Exactly solvable pieces for the mixed-spin (1/2, 5/2) Heisenberg model on a bond-depleted diamond lattice, J = (1, −1, 1/2, 2/3)

Spins 1/2 (A, C and D sites) and 5/2 (B sites) sit on an infinite diamond lattice with 1/3 of its bonds removed. Its 3D cell has six sites (A, B1, B2, C1, C2, D), and B1(−1,0,0) is B1 shifted by (−1,0,0) cells. Each cell's eight bonds form four symmetry classes:
class 1, J₁ = 1: A–B1, A–B2 (making three-site paths)
class 2, J₂ = −1: B1–C1, B2–C2 (making dimers)
class 3, J₃ = 1/2: A–B1(−1,0,0), A–B2(0,1,0) (making three-site paths)
class 4, J₄ = 2/3: C1–D(1,1,1), C2–D (making three-site paths)
H = Σ J Sᵢ·Sⱼ counts each bond once, with ħ = 1. Bound the ground-state energy per site, e.

Decimal bounds are rounded outwards (lower ones down, upper ones up). Gaps and percentages come from the printed numbers.

Let cₖ be the mean of ⟨S·S⟩ over class k. The classes have 1/3, 1/3, 1/3 and 1/3 bonds per site, so e = (1/3)c₁ − (1/3)c₂ + (1/6)c₃ + (2/9)c₄. An operator inequality on a small piece, averaged over its symmetry copies, constrains c₁, c₂, c₃ and c₄ in any state. Minimizing e under such constraints gives a lower bound. A piece's sites are numbered as listed, and a sum of spins shares its letter with its quantum number.

Single bonds allow −7/4 ≤ c₁, c₂, c₃ ≤ 5/4 for spins 1/2 and 5/2 and −3/4 ≤ c₄ ≤ 1/4 for spins 1/2 and 1/2, so e ≥ −35/24, with the optimum c = (−7/4, 5/4, −7/4, −3/4).

Stars.
(a) On the two-arm star {D, C2, C1(−1,−1,−1)}, K = S₂+S₃ and T = S₁+K give S₁·K = (1/2)T(T+1) − (1/2)K(K+1) − 3/8, with minimum −1 at (K, T) = (1, 1/2) (next 0 at (0, 1/2), then 1/2 at (1, 3/2)). Its two bonds of class 4 give 2c₄ ≥ −1, which the last optimum's −3/2 violates.
(b) On the three-arm star {A, B1, B2, B1(−1,0,0)}, K = S₂+S₃+S₄ and T = S₁+K give S₁·K = (1/2)T(T+1) − (1/2)K(K+1) − 3/8, with minimum −17/4 at (K, T) = (15/2, 7) (next −15/4 at (13/2, 6), then −13/4 at (11/2, 5)). Its bonds 1–2, 1–3 (class 1) and 1–4 (class 3) give 2c₁ + c₃ ≥ −17/4, which the last optimum's −21/4 violates.
By c₂ ≤ 5/4, (a) and (b), e = (1/3)(−c₂) + (1/9)(2c₄) + (1/6)(2c₁ + c₃) ≥ −5/12 − 1/9 − 17/24 = −89/72, now at c = (−3/2, 5/4, −5/4, −1/2).

Trial states give upper bounds.
Put B1, B2, C1 and C2 down and A and D up in every cell. Then 2 of 2, 0 of 2, 2 of 2 and 2 of 2 bonds are antiparallel, so c = (−5/4, 5/4, −5/4, −1/4) and e ≤ −79/72 < −1.0972.
On each antiparallel bond, with i up and j down, now apply exp(−2iθ SˣᵢSʸⱼ), and write s = sin θ, u = cos θ. These gates commute, and a partner of spin S shortens a site's mean spin by u^(2S). Summing 2S over a site's partners gives m = 20 (A), 2 (B1, B2, D) and 1 (C1, C2). With g = uᵐ⁻¹, a gated bond's ⟨S·S⟩ is multiplied by gᵢgⱼ + s(gᵢ + gⱼ), and any other's by u^(2S) for each partner that its ends don't share:
  c₁ = −(5/4)u²⁰ − (5/4)su − (5/4)su¹⁹
  c₂ = (5/4)u³
  c₃ = −(5/4)u²⁰ − (5/4)su − (5/4)su¹⁹
  c₄ = −(1/4)u − (1/4)s − (1/4)su
At s = 0.09, c ≈ (−1.3685, 1.2348, −1.3685, −0.2939) and e ≤ −1.1611.

Each row keeps the pieces above it, except in the last column. Gaps run from the exact fractions above to the −1.1611 of the gated state, relative to its magnitude.
pieces added | inequalities kept for these pieces (the strongest for each left side) | e ≥ | gap | e ≥ from these and single bonds
single bonds | 8 | −1.4584 | 26% | −1.4584
stars | 10 | −1.2362 | 6.5% | −1.2362
Of the inequalities kept in all rows together, eight aren't printed above, as no bound in the table needs them.

So −1.2362 ≤ e ≤ −1.1611. The gated state leaves slack 0.0152 in c₂ ≤ 5/4, 0.4122 in (a) and 0.1445 in (b). Multiplied by 1/3, 1/9 and 1/6, that is 7%, 61% and 32% of the gap of 0.0751. With e ≤ −1.1611, the inequalities above force c₁ ≤ −1.024; c₂ ≥ 1.024; c₃ ≤ −0.299; −0.500 ≤ c₄ ≤ −0.162.